A sum of squares for an Ising–XXZ model on the complete graph of five sites

Each site has a spin ½ with Pauli matrices X, Y, Z, and a string is a product of these. Enclose the lowest eigenvalue E₀ of
  (a) H = 3Z₁Z₂ + 3Z₁Z₃ + 3Z₁Z₄ + 3Z₁Z₅ + 3Z₂Z₃ + 3Z₂Z₄ + 3Z₂Z₅ + 3Z₃Z₄ + 3Z₃Z₅ + 3Z₄Z₅ + X₁X₄ + Y₁Y₄ + X₂X₃ + Y₂Y₃
  (b) H = −2Z₁Z₂ − Z₁Z₃ − 2Z₁Z₄ − Z₁Z₅ − 2Z₂Z₃ − Z₂Z₄ − 2Z₂Z₅ − 2Z₃Z₄ − Z₃Z₅ − 2Z₄Z₅ + 2X₁X₄ + 2Y₁Y₄ + 2X₂X₃ + 2Y₂Y₃
  (c) H = −Z₁Z₂ − Z₁Z₃ − Z₁Z₄ − Z₁Z₅ − Z₂Z₃ − Z₂Z₄ − Z₂Z₅ − Z₃Z₄ − Z₃Z₅ − Z₄Z₅ + 2X₃X₄ + 2Y₃Y₄ + 2X₁X₂ + 2Y₁Y₂

(a) Giving each term its own lowest eigenvalue, E₀ ≥ −34. The aim is to write the energy as a constant plus squares A†A, whose means cannot be negative. H is unchanged by the site permutations (1 2 4 3) and (1 4). Average the ground state over the group that these generate, and write ≃ between operators that then have equal means. Then H ≃ 12Z₁Z₂ + 6Z₁Z₄ + 12Z₁Z₅ + 2X₁X₄ + 2Y₁Y₄. In A†A, two strings with real coefficients leave a cross term only if they commute, and a relative factor i reverses that. Take
  A₁ = 1 + 2Z₁Z₂ + 2Z₁Z₃ + 5Z₁Z₄ + 2Z₁Z₅ + 2Z₂Z₄ + 2Z₃Z₄ + Z₄Z₅ − 2X₁X₄ − 2Y₁Y₄
    A₁² = 55 + 24Z₁Z₂ + 24Z₁Z₃ + 22Z₁Z₄ + 14Z₁Z₅ + 24Z₂Z₄ + 24Z₃Z₄ + 22Z₄Z₅ + 16X₁X₄ + 16Y₁Y₄ + 16Z₂Z₃ + 12Z₂Z₅ + 16Z₁Z₂Z₃Z₄ + 12Z₁Z₂Z₄Z₅ + 12Z₃Z₅ + 12Z₁Z₃Z₄Z₅ ≃ 55 + 96Z₁Z₂ + 38Z₁Z₄ + 60Z₁Z₅ + 16X₁X₄ + 16Y₁Y₄ + 16Z₁Z₂Z₃Z₄ + 24Z₁Z₂Z₃Z₅
  A₂ = 3 + 6Z₁Z₄ + 5Z₁Z₅ − 6Z₂Z₃ + 5Z₄Z₅
    A₂² = 131 + 86Z₁Z₄ + 90Z₁Z₅ − 36Z₂Z₃ + 90Z₄Z₅ − 72Z₁Z₂Z₃Z₄ − 60Z₁Z₂Z₃Z₅ − 60Z₂Z₃Z₄Z₅ ≃ 131 + 50Z₁Z₄ + 180Z₁Z₅ − 72Z₁Z₂Z₃Z₄ − 120Z₁Z₂Z₃Z₅
Let W = 5A₁² + A₂², and compare it with the energy term by term:
operator | coefficient in W | in 40H
Z₁Z₂ | 5·96 = 480 | 480
Z₁Z₄ | 5·38 + 50 = 240 | 240
Z₁Z₅ | 5·60 + 180 = 480 | 480
X₁X₄ | 5·16 = 80 | 80
Y₁Y₄ | 5·16 = 80 | 80
Z₁Z₂Z₃Z₄ | 5·16 − 72 = 8 | 0
Z₁Z₂Z₃Z₅ | 5·24 − 120 = 0 | 0
1 | 5·55 + 131 = 406 | 0
So 40H ≃ W − 406 − 8Z₁Z₂Z₃Z₄. As ⟨W⟩ ≥ 0 and no string's mean exceeds 1 in size, E₀ ≥ (−406 − 8)/40 = −10.35.

For an upper bound, take these blocks side by side (unnormalized, with Z = 1 on ↑):
  |↑↓↓⟩ − |↓↑↓⟩ on sites 1, 4 and 5, with ⟨Z₁⟩ = ⟨Z₄⟩ = ⟨Z₁Z₅⟩ = ⟨Z₄Z₅⟩ = 0, ⟨Z₅⟩ = ⟨X₁X₄⟩ = ⟨Y₁Y₄⟩ = ⟨Z₁Z₄⟩ = −1
  |↑↓⟩ − |↓↑⟩ on sites 2 and 3, with ⟨Z₂⟩ = ⟨Z₃⟩ = 0, ⟨X₂X₃⟩ = ⟨Y₂Y₃⟩ = ⟨Z₂Z₃⟩ = −1
A term's mean is the product of its parts' means in the blocks. This gives ⟨H⟩ = 3·(−1) + 3·(−1) − 1 − 1 − 1 − 1 = −10.

Hence −10.35 ≤ E₀ ≤ −10, a gap of 3.5% of the trial energy's depth below the spectrum's mean (at 0). Numerically (uncertified) E₀ ≈ −10.0000, so the lower bound has all of the slack. Of the unrounded lower bound's slack in the ground state, in shares rounded to add up, the squares in turn hold 36%, 64%, and the leftover terms 0%.

(b) Term by term, E₀ ≥ −24. H is unchanged by the site permutation (1 3)(2 4). Average the ground state over the group that this generates, and write ≃ between operators that then have equal means. Then H ≃ −4Z₁Z₂ − Z₁Z₃ − 4Z₁Z₄ − 2Z₁Z₅ − Z₂Z₄ − 4Z₂Z₅ + 4X₁X₄ + 4Y₁Y₄. Take
  A₁ = Y₂ + Y₃ − iZ₂X₃ − iX₂Z₃
    A₁†A₁ = 4 + 4Y₂Y₃ + 4X₂X₃ − 4Z₂Z₃ ≃ 4 + 4Y₁Y₄ + 4X₁X₄ − 4Z₁Z₄
Let W = A₁†A₁:
operator | in W | in H
Z₁Z₂ | 0 | −4
Z₁Z₃ | 0 | −1
Z₁Z₄ | −4 | −4
Z₁Z₅ | 0 | −2
Z₂Z₄ | 0 | −1
Z₂Z₅ | 0 | −4
X₁X₄ | 4 | 4
Y₁Y₄ | 4 | 4
1 | 4 | 0
So H ≃ W − 4 − 4Z₁Z₂ − Z₁Z₃ − 2Z₁Z₅ − Z₂Z₄ − 4Z₂Z₅. Thus E₀ ≥ (−4 − 4 − 1 − 2 − 1 − 4) = −16.

For an upper bound, take the uniform mixture with Z₁Z₂ = Z₂Z₃ = Z₂Z₅ = Z₄Z₅ = 1. Only products of the fixed strings have nonzero means, so ⟨Z₁Z₃⟩ = ⟨Z₁Z₄⟩ = ⟨Z₁Z₅⟩ = ⟨Z₂Z₄⟩ = ⟨Z₃Z₄⟩ = ⟨Z₃Z₅⟩ = 1, ⟨X₁X₄⟩ = ⟨Y₁Y₄⟩ = ⟨X₂X₃⟩ = ⟨Y₂Y₃⟩ = 0. This gives ⟨H⟩ = −2 − 1 − 2 − 1 − 2 − 1 − 2 − 2 − 1 − 2 = −16. The bounds meet, so E₀ = −16.

(c) Term by term, E₀ ≥ −18. H is unchanged by the site permutations (1 3 2 4) and (1 2). Average the ground state over the group that these generate, and write ≃ between operators that then have equal means. Then H ≃ −2Z₁Z₂ − 4Z₁Z₃ − 4Z₁Z₅ + 4X₁X₂ + 4Y₁Y₂. Take
  A₁ = 1 + Z₁Z₂ − Z₁Z₄ − Z₁Z₅
    A₁² = 4 + 2Z₁Z₂ − 2Z₁Z₄ − 2Z₁Z₅ − 2Z₂Z₄ − 2Z₂Z₅ + 2Z₄Z₅ ≃ 4 + 2Z₁Z₂ − 4Z₁Z₃ − 2Z₁Z₅
  A₂ = Y₃ + Y₄ − iZ₃X₄ − iX₃Z₄
    A₂†A₂ = 4 + 4Y₃Y₄ + 4X₃X₄ − 4Z₃Z₄ ≃ 4 + 4Y₁Y₂ + 4X₁X₂ − 4Z₁Z₂
Let W = A₁² + A₂†A₂:
operator | in W | in H
Z₁Z₂ | 2 − 4 = −2 | −2
Z₁Z₃ | −4 | −4
Z₁Z₅ | −2 | −4
X₁X₂ | 4 | 4
Y₁Y₂ | 4 | 4
1 | 4 + 4 = 8 | 0
So H ≃ W − 8 − 2Z₁Z₅. Thus E₀ ≥ (−8 − 2) = −10.

For an upper bound, take these blocks side by side:
  |↑↑↑⟩ on sites 1, 2 and 5, with ⟨Z₁⟩ = ⟨Z₂⟩ = ⟨Z₅⟩ = ⟨Z₁Z₂⟩ = ⟨Z₁Z₅⟩ = ⟨Z₂Z₅⟩ = 1, ⟨X₁X₂⟩ = ⟨Y₁Y₂⟩ = 0
  |↑↑⟩ on sites 3 and 4, with ⟨Z₃⟩ = ⟨Z₄⟩ = ⟨Z₃Z₄⟩ = 1, ⟨X₃X₄⟩ = ⟨Y₃Y₄⟩ = 0
This gives ⟨H⟩ = −1 − 1 − 1 − 1 − 1 − 1 − 1 − 1 − 1 − 1 = −10. The bounds meet, so E₀ = −10.